Stretching zero-point energy of dithioformic acid

Consider the 4 bonds of dithioformic acid (SMILES S=CS), with the dihedral S–C–S–H near 0°, leaving out all other motion: 1 is C–S (1.626 Å, a = 1.8 Å⁻¹); 2 is C–S (1.744 Å, a = 1.84 Å⁻¹); 3 is C–H (1.103 Å, a = 1.97 Å⁻¹); 4 is S–H (1.357 Å, a = 1.75 Å⁻¹). With Δrᵢ a bond's extension and aᵢ its Morse parameter, let xᵢ = aᵢΔrᵢ ∈ ℝ, pᵢ = −i∂/∂xᵢ and yᵢ = 1 − exp(−xᵢ). Wilson's kinetic matrix and B3LYP/def2-SVP force constants, rounded and without couplings under 0.4%, give symmetric matrices g and f. In cm⁻¹, H = p·gp + y·fy, with

p·gp = 6.26p₁² + 6.54p₂² + 70.4p₃² + 52.8p₄² − 5.9p₁p₂ − 5.2p₁p₃ − 3.3p₂p₃ − 0.38p₂p₄,
y·fy = 50100y₁² + 26000y₂² + 34100y₃² + 33200y₄² + 10000y₁y₂ + 2100y₁y₃ + 1700y₂y₃ + 1400y₂y₄.

Bound its lowest eigenvalue E. All claims are about this model, not about experiment.

Bounds, including any figure marked "at least", are rounded outwards (lower ones down, upper ones up); within lower bounds, ε and d·η/2 are rounded up, and the bonds' energies down. The percentages below come from the printed numbers.

Uncoupled, each bond would be a Morse oscillator with energy √(gᵢᵢfᵢᵢ) − gᵢᵢ/4, in all 558.458 + 410.724 + 1531.800 + 1310.794 = 3811.776. Since |2gᵢⱼpᵢpⱼ| ≤ ε(gᵢᵢpᵢ² + gⱼⱼpⱼ²) for ε = |gᵢⱼ|/√(gᵢᵢgⱼⱼ), and likewise for f, paying for the cross terms leaves the shares (0.414, 0.45, 0.799, 0.989) of the gᵢᵢ and (0.835, 0.808, 0.945, 0.976) of the fᵢᵢ. So E ≥ 328.62 + 247.91 + 1332.27 + 1287.74 = 3196.54, and with one quantum in bond 2 the next level is at least 3687.95.

Completing a square with any vector field F(x) gives p·gp ≥ div F − F·g⁻¹F. Take F = N(y − η) for a matrix N with diagonal d, so that div F = Σdᵢ(1 − yᵢ), and put η = f⁻¹d/2. What remains is a quadratic form, and

E ≥ tr N − d·η/2 whenever f − Nᵀg⁻¹N ⪰ 0.

For N = diag(394, 274.9, 1452, 1322.4) that matrix has the pivots 17600, 9240, 58.3, 2.86, and E ≥ 3443.3 − 29.54. The choice N = √(gf) makes the matrix vanish. Its trace is half the sum of the harmonic frequencies 696.6, 1142.1, 2647.9, 3097.7, which before their rounding is at least 3792.19. It has d = (536.90, 383.67, 1547.67, 1323.95) and η = (0.00436, 0.00527, 0.0224, 0.0198), whose unrounded values give d·η/2 ≤ 32.67.

From above, take the product of exp(−bᵢ(1 − mᵢ)xᵢ + bᵢyᵢ), with b = (89.46, 63.05, 22.01, 25.08) and means ⟨y⟩ = m = (0.00454, 0.00579, 0.0224, 0.0198). Its energy is 1890.12 (kinetic) + 1889.81 (variances) + 32.89 (m·fm). Ritz's method multiplies it by polynomials in y. Each distance below is to the best opposite bound, 3759.52 or 3759.69, relative to the anharmonic correction 32.67.

method | bound | distance | time
N diagonal | ≥ 3413.76 | 1060% | 30 ms
N on bonds that meet (12 entries) | ≥ 3759.47 | 0.67% | 30 ms
N full (16 entries) | ≥ 3759.52 | 0.52% | 10 ms
degree 0 (1 function) | ≤ 3812.9 | 163% | 30 ms
degree 2 (15 functions) | ≤ 3763.0 | 11% | 30 ms
degree 4 (70 functions) | ≤ 3759.91 | 1.2% | 40 ms
degree 6 (210 functions) | ≤ 3759.71 | 0.58% | 50 ms
degree 8 (495 functions) | ≤ 3759.69 | 0.52% | 50 ms

Temple's inequality cannot start, since 3687.95 is 71.7 below the trial energy. So 3759.52 ≤ E ≤ 3759.69 for dithioformic acid, and the uncoupled value is too high by at least 52.

Forcing some entries of N to zero, and maximizing its trace again, shows what the 5 kinds of pair with the largest |NᵢⱼNⱼᵢ| are worth; the loss is the fall in the lower bound. Couplings are relative to the geometric mean of the diagonal, and the correlation of the y's is the Ritz state's.

pairs | bonds | in g | in f | correlation | loss
(1,2) | C–S, C–S | −0.461 | 0.139 | −0.309 | 170
(1,3) | C–S, C–H | −0.124 | 0.025 | −0.065 | 75
(2,3) | C–S, C–H | −0.077 | 0.029 | −0.044 | 28
(2,4) | C–S, S–H | −0.010 | 0.024 | −0.015 | 1.2
(1,4) | C–S, S–H | 0 | 0 | 0.002 | <0.3

For other masses, recalculate the full N, and the Ritz value at degree 8 with b and m adapted to the new g. A deuteron on bond 3 makes g₃₃ = 37.97 and 3350.95 ≤ E ≤ 3351.14. A deuteron on bond 4 makes g₄₄ = 27.21 and 3392.32 ≤ E ≤ 3392.48. In this model deuterium therefore prefers bond 3 (C–H), by at least 41 cm⁻¹.

Gaps and ratios use the printed bounds unless stated. Intermediate decimals and uncertified values are each rounded from full precision. The final lower bound is that of the full N, kept to eight decimals.